Choosing N-representability conditions beyond P, Q and G: 7 electrons in 8 orbitals of the radical cation of cyanamide with its N1–H4 and N1–H5 bonds stretched to 2.70 Å

CH₂N₂⁺, the radical cation of cyanamide (SMILES NC#N, with its heavy atoms numbered from the left), with its N1–H4 and N1–H5 bonds stretched from 1.03 to 2.70 Å. It lies in the yz plane. Bond lengths in Å: C–N3 1.16. We keep 7 electrons in 8 delocalized ROHF/cc-pVDZ orbitals of the doublet, named by their main parts, and freeze the other 14. Filled in the mean field: 1 = σ(C–N3), 2 = πy(C–N3) − σ(H4–N1–H5), 3 = πy(C–N3) + σ(H4–N1–H5). Half filled: 4 = px(N1) − px(N3). Empty: 5 = σ*(N1–H4) + σ*(N1–H5), 6 = σ*(N1–H4) − σ*(N1–H5), 7 = πy*(C–N3), 8 = σ*(C–N3).

H = Σ h_pq E_pq + ½ Σ (pq|rs)(E_pq E_rs − δ_qr E_ps), where E_pq = a_p†a_q + b_p†b_q, and a and b annihilate up and down electrons. Our bounds are for this finite model, defined by these rounded integrals, with h_pq = h_qp, (pq|rs) = (qp|rs) = (rs|pq) and all others zero. Repulsion integrals under 12 were replaced by their mean field. All energies are in millihartree.
h11 = −4073, h22 = −2971, h33 = −2147, h44 = −2729, h55 = −1538, h66 = −2120, h77 = −2607, h88 = −2299, h18 = 45, h23 = −232, h26 = 50, h27 = −87, h36 = −579, h37 = −18, h67 = 114
(11|11) = 864, (11|22) = 482, (11|33) = 294, (11|44) = 330, (11|55) = 134, (11|66) = 272, (11|77) = 545, (11|88) = 774, (22|22) = 435, (22|33) = 282, (22|44) = 390, (22|55) = 164, (22|66) = 293, (22|77) = 455, (22|88) = 472, (33|33) = 272, (33|44) = 290, (33|55) = 265, (33|66) = 287, (33|77) = 287, (33|88) = 288, (44|44) = 580, (44|55) = 186, (44|66) = 337, (44|77) = 376, (44|88) = 334, (55|55) = 393, (55|66) = 283, (55|77) = 151, (55|88) = 134, (66|66) = 318, (66|77) = 293, (66|88) = 273, (77|77) = 512, (77|88) = 550, (88|88) = 752
(12|12) = 52, (13|13) = 24, (14|14) = 14, (16|16) = 13, (17|17) = 27, (18|18) = 156, (23|23) = 76, (26|26) = 74, (27|27) = 97, (28|28) = 24, (35|35) = 122, (36|36) = 116, (37|37) = 56, (46|46) = 12, (56|56) = 138, (67|67) = 71, (78|78) = 45
(11|18) = −54, (11|23) = 143, (11|26) = 72, (11|27) = 31, (11|36) = 140, (11|37) = −44, (11|67) = −91, (22|18) = 17, (22|23) = 34, (22|26) = −25, (22|27) = 34, (22|36) = 118, (22|37) = 21, (33|18) = −13, (33|26) = −12, (33|27) = −15, (33|36) = 19, (44|23) = −53, (44|26) = −102, (44|27) = −26, (44|36) = 125, (44|37) = 65, (44|67) = 69, (55|23) = −42, (55|36) = −103, (55|67) = 30, (66|18) = −12, (66|23) = −28, (66|26) = −36, (66|27) = −28, (66|36) = 26, (66|37) = 19, (66|67) = 29, (77|23) = 69, (77|27) = 29, (77|36) = 132, (77|67) = −40, (88|18) = −52, (88|23) = 130, (88|26) = 63, (88|27) = 30, (88|36) = 138, (88|37) = −44, (88|67) = −91
(12|13) = 34, (12|16) = 23, (12|78) = 44, (13|16) = 17, (13|78) = 29, (16|78) = 19, (17|28) = 25, (17|38) = 15, (18|23) = −29, (18|26) = −40, (18|27) = 82, (18|36) = −22, (18|37) = 59, (18|67) = 49, (23|26) = 64, (23|36) = 22, (23|37) = −48, (23|67) = −66, (25|35) = −22, (25|56) = 23, (26|36) = −19, (26|37) = −57, (26|67) = −66, (27|36) = −24, (27|37) = 32, (28|38) = 14, (35|56) = −129, (37|67) = 59, (56|57) = 12

How cheaply can we bound the energy E of the lowest doublet to within 1? The variational 2-RDM (two-electron reduced density matrix) lower bound, or bootstrap, is a semidefinite program. Its unknowns are the one- and two-body moments (expectation values), and it minimizes ⟨H⟩ under conditions that the true state meets. The moments that it finds, the minimizer, need not be those of any state. They can be taken real, and averaged over spin rotations and the changes of orbitals' signs that leave H unchanged. For an open shell, averaging over rotations makes the program smaller but the bound weaker. We start with the sum rules ⟨N⟩ = 7, ⟨E_pq N⟩ = 7⟨E_pq⟩ and ⟨S²⟩ = ¾, and with ⟨O†O⟩ ≥ 0 for every O that removes two electrons (the P condition), adds two (Q) or moves one (G). At each step we try further conditions, going on to larger ones, up to a limit, if none gains much. We shortlist them by their results, and from that list keep the cheapest that meets the target, or else the cheapest that gains at least half as much as the best.

For orbital 1, say, α1 = a1†a1, β1 = b1†b1, α1′ = 1 − α1, n1 = E11, m1 = 2 − n1, q1 = n1 − 1, S1 is its spin, and z1, s1 and d1 project on zero, single and double occupation. A configuration lists the number of electrons in each orbital. The upper bound comes from a trial state, here the lowest doublet eigenvector, at −13757.90. Its main configurations, with their weights rounded down, are 22210000 58.9%, 22012000 23.0%, 22110100 10.1%, 20210200 2.0%, 21110110 1.1%, 21112000 0.81%. Numbers are computed in floating point unless they are called proved. Proved bounds are rounded outwards. Unproved energies and gains can be off by 1 in their last digit, as we round them so that they add up. Working uses the printed numbers, an expectation value given without working uses the unrounded moments, and a 0 may be a small number rounded.

Step 1. P, Q and G give −13784.47, which leaves a gap of 26.57. We show a few of the moments, rounded, in units of 10⁻³. We mostly pick ones that differ a lot from the trial state's, or that a test below depends on.
moment | meaning | trial state | minimizer
z2 | orbital 2 empty | 42 | 57
m3q4 | holes in orbital 3 times excess electrons in orbital 4 | 0 | −76
S3·S4 | spin correlation of orbital 3 and orbital 4 | −18 | −157
S4·S5 | spin correlation of orbital 4 and orbital 5 | 0 | −161
S4·S6 | spin correlation of orbital 4 and orbital 6 | 16 | 83
E63 | an electron from orbital 3 to orbital 6 | −295 | −153
E43² | a pair from orbital 3 to orbital 4 | 0 | 100
Against the trial state, the minimizer changes the terms of H that move no electrons by +4.4. Among the others, it saves most on moving an electron from orbital 3 to orbital 6 (−34.2), then a pair from orbital 3 to orbital 6 (−15.6).

To find the numbered tests, we scan thousands of simple inequalities at the minimizer, and pick a few that it breaks, favouring short ones with a large estimated gain.

(1) An orbital that is empty or doubly occupied acts as a spin ½ (Anderson's pseudospin), which adding a pair flips. W = ¼[(n3 − 1)(n4 − 1) + (E34² + E43²)] is a product of the pseudospins of orbitals 3 and 4. It is ¼ or −¾ if neither is singly occupied, and otherwise 0. So W ≤ ¼(1 − s4).
⟨¼(1 − s4) − W⟩ = ⟨¼ − ¼ q4 − ¼ s4 + ¼ m3q4 − ½ E43²⟩ = 250 − ¼(−51) − ¼(926) + ¼(−76) − ½(100) ≈ −38, which is impossible. The trial state gives 0.

(2) The spin of orbital 2 can't pair fully with orbitals 3, 5 and 6 at once. They have spin j ≤ 3/2, and its product with a spin ½ is at least −(j + 1)/2. So S2·(S3 + S5 + S6) ≥ −(5/4) s2.
⟨(5/4) s2 + S2·S3 + S2·S5 + S2·S6⟩ = (5/4)(20) + (−17) + (−31) + (−23) = −46, which is impossible. The trial state gives 13. Mixing in 46/59 ≈ 78% of the trial state would repair it, so alone it can close at most that much of the gap.

(3) The spin of orbital 4 can couple to orbital 6 only while that holds one electron, and S4·S6 is −¾ in a singlet and ¼ in a triplet. So S4·S6 ≤ ¼ s6.
⟨¼ s6 − S4·S6⟩ = ¼(195) − 83 ≈ −34, which is impossible. The trial state gives 15.7. So alone it can close at most 34/49.7 ≈ 68% of the gap.

Erdahl's T1 condition is ⟨O†O + OO†⟩ ≥ 0 for any sum O of products of three annihilators. The three-body terms cancel. T2 is like T1, but for products of a creator followed by two annihilators. Braces limit O to some orbitals. Three sets in braces give the orbitals for each of O's three factors. Doublet or quartet limits O to that spin. We can ask that a few orbitals have a positive reduced density matrix, with only the electron numbers and spins that the other orbitals can complete. Its higher moments are new unknowns, shared with any other condition on those orbitals.
A condition's cost is its number of Lagrange multipliers: one for an equation or inequality, and r(r + 1)/2 for each spin block with r rows, which makes 6304 for P, Q and G. Its least eigenvalue is that of its matrix at the current minimizer, in the moments' units, with a row for each distinct product of operators. Its gain is the rise in the bound when we add it and solve again. A density matrix has a row for each allowed state. Higher moments are chosen to make the least eigenvalue as large as possible, even where kept conditions share them.
To search for good orbitals for a type of condition, we estimate the gains of many choices, solve with up to three of the most promising, and list the best. Other candidates may just take the orbitals of a numbered test. In all we solve with 14 conditions, and list 10.
condition | cost | least eigenvalue | gain
(1) alone | 1 | – | 0.10
(3) alone | 1 | – | 0.55
(2) alone | 1 | – | 0.35
density matrix of {3,4} | 15 | −19 | 0.12
(3) for every choice of orbitals | 56 | – | 0.63
density matrix of {2,3,6} | 105 | −2.1 | 2.02
density matrices of {2,3,6} and {2,3,7} | 210 | −2.1 | 2.40
quartet T1 on {1,2,3,6,7,8} | 210 | −19 | 3.99
T1 on {2,3,6,7} | 220 | −39 | 5.33
quartet T2 on {1,2,3,6,7,8}†{2,6,7}{3,6,7} | 666 | −25 | 3.71
We keep quartet T1 on {1,2,3,6,7,8}, and the gap falls to 22.58.

Step 2.
moment | meaning | trial state | minimizer
S2·S5 | spin correlation of orbital 2 and orbital 5 | 0 | −78
S3·S4 | spin correlation of orbital 3 and orbital 4 | −18 | −166
S4·S5 | spin correlation of orbital 4 and orbital 5 | 0 | −145
E63 | an electron from orbital 3 to orbital 6 | −295 | −160
E64² | a pair from orbital 4 to orbital 6 | 0 | −73

(4) This tests the amplitude for moving an electron from orbital 6 to πy*(C–N3) with the T1 operators u = a2a5b7, v = a2a5b6 and w = a2b5a6, writing (u,v) for ⟨u†v + vu†⟩.
(u,u) = ⟨α2α5β7 + α2′α5′β7′⟩ = ⟨α2′ − α2′α5 − α2′β7 + α5β7⟩ = 77 − 65 − 26 + 17 = 3
(v,v) = ⟨α2α5β6 + α2′α5′β6′⟩ = ⟨α2′ − α2′α5 − α2′β6 + α5β6⟩ = 77 − 65 − 44 + 44 = 12
(w,w) = ⟨α2β5α6 + α2′β5′α6′⟩ = ⟨α2′ − α2′β5 − α2′α6 + β5α6⟩ = 77 − 13 − 54 + 44 = 54
(u,v) = ⟨−b7†b6α2′ + b7†b6α5⟩ = −3 + (−15) = −18
(u,w) = ⟨−a5†b7†b5a6⟩ = 9
(v,w) = ⟨−a5†b6†b5a6⟩ = 16
For O = 4u + 3v − w, (O,O) = 16(3) + 9(12) + 54 + 24(−18) − 8(9) − 6(16) = −390, which is impossible. The trial state gives 480.

(5) X = β2′ + α5 − α2′ takes integer values, so X(X − 1) ≥ 0.
⟨½X(X − 1)⟩ = ⟨α2′ − α2′β2′ − α2′α5 + β2′α5⟩ = 77 − 52 − 65 + 13 = −27, which is impossible. The trial state gives 13.1.

(6) W = ¼[(n4 − 1)(n6 − 1) − (E46² + E64²)] is a product of the pseudospins of orbitals 4 and 6. It is ¼ or −¾ if neither is singly occupied, and otherwise 0. So W ≤ ¼(1 − s4).
⟨¼(1 − s4) − W⟩ = ⟨¼ + ¼ q4 − ¼ s4 − ¼ q4n6 + ½ E64²⟩ = 250 + ¼(−37) − ¼(932) − ¼(−57) + ½(−73) = −14.5, which is impossible. The trial state gives 0.

We solve with 21 conditions, and list 12. From a long list like this one we also drop some at random, but never the best of all.
condition | cost | least eigenvalue | gain
T1 on {2}{5}{6,7} | 13 | −18 | 0.10
density matrix of {2,5} | 15 | −6.8 | 0.16
density matrix of {4,6} | 15 | −18 | 0.65
(5) for every choice of orbitals | 56 | – | 0.16
(6) for every choice of orbitals | 56 | – | 0.10
density matrix of {3,4,6} | 105 | −6.4 | 1.67
quartet T2 on {3,6,7}†{2,6,7}{3,6,7} | 171 | −11 | 1.35
T1 on {2,3,6,7} | 220 | −35 | 3.80
quartet T1 on {1,2,3,5,6,7,8} | 630 | −13 | 0.09
T1 on {2,3,5,6,7} | 875 | −38 | 4.45
density matrix of {2,3,6,7} | 944 | −0.84 | 9.37
density matrices of {1,2,7,8} and {2,3,6,7} | 1888 | −0.84 | 11.21
We keep the density matrix of {2,3,6,7}, and the gap falls to 13.21.

Step 3.
moment | meaning | trial state | minimizer
d5 | orbital 5 doubly occupied | 258 | 148
d6 | orbital 6 doubly occupied | 31 | 93
s4 | orbital 4 singly occupied | 1000 | 915
S4·S5 | spin correlation of orbital 4 and orbital 5 | 0 | −69
E63² | a pair from orbital 3 to orbital 6 | −118 | −341

(7) X = α5 + β5 + α6 − α2′ − α3′ takes integer values, so X(X − 1) ≥ 0.
⟨½X(X − 1)⟩ = ⟨α2′ + α3′ + α2′α3′ − α2′α5 − α2′β5 − α2′α6 − α3′α5 − α3′β5 − α3′α6 + α5β5 + α5α6 + β5α6⟩ = 57 + 370 + 15 − 35 − 17 − 35 − 233 − 247 − 121 + 148 + 36 + 30 = −32, which is impossible. The trial state gives 15.4. So alone it can close at most 32/47.4 ≈ 68% of the gap.

(8) W = S3·S6 − 3 S4·S6 vanishes unless orbital 6 has an unpaired electron. If only orbital 3 has one too, W ≥ −¾, and if only 4 has, W ≥ −¾. If both have, W is −½ in the quartet and ½ ± ½√13 in the doublets. So, rounding down, W ≥ −(11/8) s6.
⟨(11/8) s6 + S3·S6 − 3 S4·S6⟩ = (11/8)(102) + (−44) − 3(51) ≈ −57, which is impossible. The trial state gives 49.

We solve with 11 conditions, and list 8.
condition | cost | least eigenvalue | gain
(7) alone | 1 | – | 0.21
density matrix of {3,4,6} | 105 | −4.2 | 1.25
quartet T1 on {1,2,3,5,7,8} | 210 | −2.3 | 0.01
(8) for every choice of orbitals | 336 | – | 0.15
T1 on {1,2,3,7,8} | 875 | −2.0 | 0.96
density matrix of {3,4,5,6} | 944 | −1.3 | 3.98
density matrix of {2,3,5,6} | 944 | −0.54 | 5.55
density matrices of {1,2,7,8} and {2,3,6,7} | 1888 | −0.06 | 1.84
We keep the density matrix of {2,3,5,6}, and the gap falls to 7.66.

Step 4. The unit is now 10⁻⁴.
moment | meaning | trial state | minimizer
z1 | σ(C–N3) empty | 19 | 37
S1·S7 | spin correlation of σ(C–N3) and πy*(C–N3) | 9 | 21
S3·S4 | spin correlation of orbital 3 and orbital 4 | −177 | −1192
S4·S5 | spin correlation of orbital 4 and orbital 5 | 0 | 266
E63² | a pair from orbital 3 to orbital 6 | −1179 | −1624
Against the trial state, the minimizer changes the terms of H that move no electrons by +7.8. Among the others, it saves most on moving a pair from orbital 3 to orbital 6 (−5.2), then two electrons from orbitals 2 and 3 to orbital 6 and πy*(C–N3) (−3.3), then an electron from orbital 3 to orbital 6 (−2.8).

(9) The spin of πy*(C–N3) can couple to σ(C–N3) only while that holds one electron. So S1·S7 ≤ ¼ s1.
⟨¼ s1 − S1·S7⟩ = ¼(53) − 21 = −7.75, which is impossible. The trial state gives 3.8. So alone it can close at most 7.75/11.55 ≈ 67% of the gap.

T2′ extends T2 by letting each of its two squares add its own single annihilators, on any of the same orbitals, to O.
We solve with 17 conditions, and list 11.
condition | cost | least eigenvalue | gain
(9) alone | 1 | – | 0.05
(9) for every choice of orbitals | 56 | – | 0.41
T1 on {1}{2,3,8}{1,2,3,4,6,7} | 513 | −32 | 1.01
density matrix of {3,4,5,6} | 944 | −7.0 | 0.60
density matrix of {1,3,4,6} | 944 | −5.0 | 0.42
quartet T1 | 1596 | −11 | 0.01
T1 on {1,2,7,8}{3,6,7,8}{1,2,3,6,8} | 2421 | −27 | 1.93
T1 on {1,2,3,6,7,8} | 2695 | −28 | 2.02
T2′ on {1,3,7,8}†{1,7,8}{1,2,3,7} | 4761 | −27 | 1.68
T1 on {1,2,3,5,6,7,8} | 6958 | −41 | 2.40
T2 on {1,6,7,8}†{1,2,3,6}{2,4,7,8} | 9580 | −134 | 1.64
We keep T1 on {1,2,7,8}{3,6,7,8}{1,2,3,6,8}, and the gap falls to 5.73.

Step 5.
moment | meaning | trial state | minimizer
d8 | σ*(C–N3) doubly occupied | 19 | 28
m1n5 | holes in σ(C–N3) times electrons in orbital 5 | 46 | 216
S2·S4 | spin correlation of orbital 2 and orbital 4 | −8 | −288
S3·S4 | spin correlation of orbital 3 and orbital 4 | −177 | −672
E63² | a pair from orbital 3 to orbital 6 | −1179 | −1642

(10) X = β5 + α8 − α1′ takes integer values, so X(X − 1) ≥ 0.
⟨½X(X − 1)⟩ = ⟨α1′ − α1′β5 − α1′α8 + β5α8⟩ = 55 − 54 − 47 + 15 = −31, which is impossible. The trial state gives 3.6.

(11) The spin of σ*(C–N3) can't pair fully with σ(C–N3) and πy*(C–N3) at once. They have spin j ≤ 1. So S8·(S1 + S7) ≥ −s8.
⟨s8 + S1·S8 + S7·S8⟩ = 41 + (−30) + (−25) = −14, which is impossible. The trial state gives 4.1. So alone it can close at most 14/18.1 ≈ 77% of the gap.

We solve with 12 conditions, and list 11.
condition | cost | least eigenvalue | gain
(11) alone | 1 | – | 0.22
(10) alone | 1 | – | 0.10
density matrix of {1,7,8} | 105 | −0.55 | 0.64
(10) for every choice of orbitals | 168 | – | 0.19
density matrices of {1,2,8}, {1,3,8}, {1,7,8} and {3,4,6} | 420 | −19 | 1.19
T1 on {1,2,4,5,6,7,8} | 6958 | −41 | 0.52
quartet T2 on {1,2,5,6,7,8}†{1,3,5,6,7,8}{2,3,5,6,7,8} | 8001 | −27 | 1.48
quartet T2 on {1,2,5,6,7,8}†{1,3,4,5,6,7,8}{2,3,4,5,6,7,8} | 14196 | −93 | 1.48
all of T1 | 15792 | −114 | 0.96
T2′ on {1,2,3,5,6,7,8}†{1,2,3,4,6}{1,2,4,5,6,8} | 62520 | −199 | 2.86
T2′ on {1,2,3,5,6,7,8} | 74781 | −124 | 4.28
We keep T2′ on {1,2,3,5,6,7,8}†{1,2,3,4,6}{1,2,4,5,6,8}, and the gap falls to 2.87.

Step 6.
moment | meaning | trial state | minimizer
s4 | orbital 4 singly occupied | 10000 | 9855
S3·S4 | spin correlation of orbital 3 and orbital 4 | −177 | −445
S4·S6 | spin correlation of orbital 4 and orbital 6 | 156 | 304
E63 | an electron from orbital 3 to orbital 6 | −2954 | −2878
E63² | a pair from orbital 3 to orbital 6 | −1179 | −1300

We solve with 4 conditions, and list 3.
condition | cost | least eigenvalue | gain
density matrices of {2,3,4}, {3,4,5}, {3,4,6} and {3,4,7} | 420 | −6.2 | 0.03
density matrix of {2,3,4,6} | 944 | −1.6 | 0.46
all of T1 | 15792 | −43 | 0.15
We keep the density matrix of {2,3,4,6}, and the gap falls to 2.41.

In one more step we solve with 5 conditions, but the one that we would keep narrows the gap by only 2%. We stop without it.

These six additions cost 67983, and fall short of the target. Leaving out each addition in turn would lose 0.00, 2.12, 1.29, 1.06, 2.33 and 0.46. For comparison, P, Q and G would leave 14.45 with all of T1 at a cost of 15792, or 5.49 with all of T2′ at a cost of 164856.

For the member of the multiplet with Sz = S, which S₊ annihilates, instead of the average over rotations, P, Q and G alone would cost 18200 and leave an energy gap of 23.36.

For the conditions that we kept, the Lagrange multipliers write H as a constant plus terms with nonnegative expectation values (a sum-of-squares certificate, too long to print). Rounding them and the trial state, checking in exact arithmetic and rounding the result outwards proves −13760.32 ≤ E ≤ −13757.89.
Evaluating the certificate in the trial state shows where the remaining gap is, rounded so as to add up: 0.10 in P, 0.03 in Q, 0.83 in G, 0.02 in quartet T1 on {1,2,3,6,7,8}, 0.28 in the density matrix of {2,3,6,7}, 0.07 in the density matrix of {2,3,5,6}, 0.27 in T1 on {1,2,7,8}{3,6,7,8}{1,2,3,6,8}, 0.67 in T2′ on {1,2,3,5,6,7,8}†{1,2,3,4,6}{1,2,4,5,6,8} and 0.14 in the density matrix of {2,3,4,6}.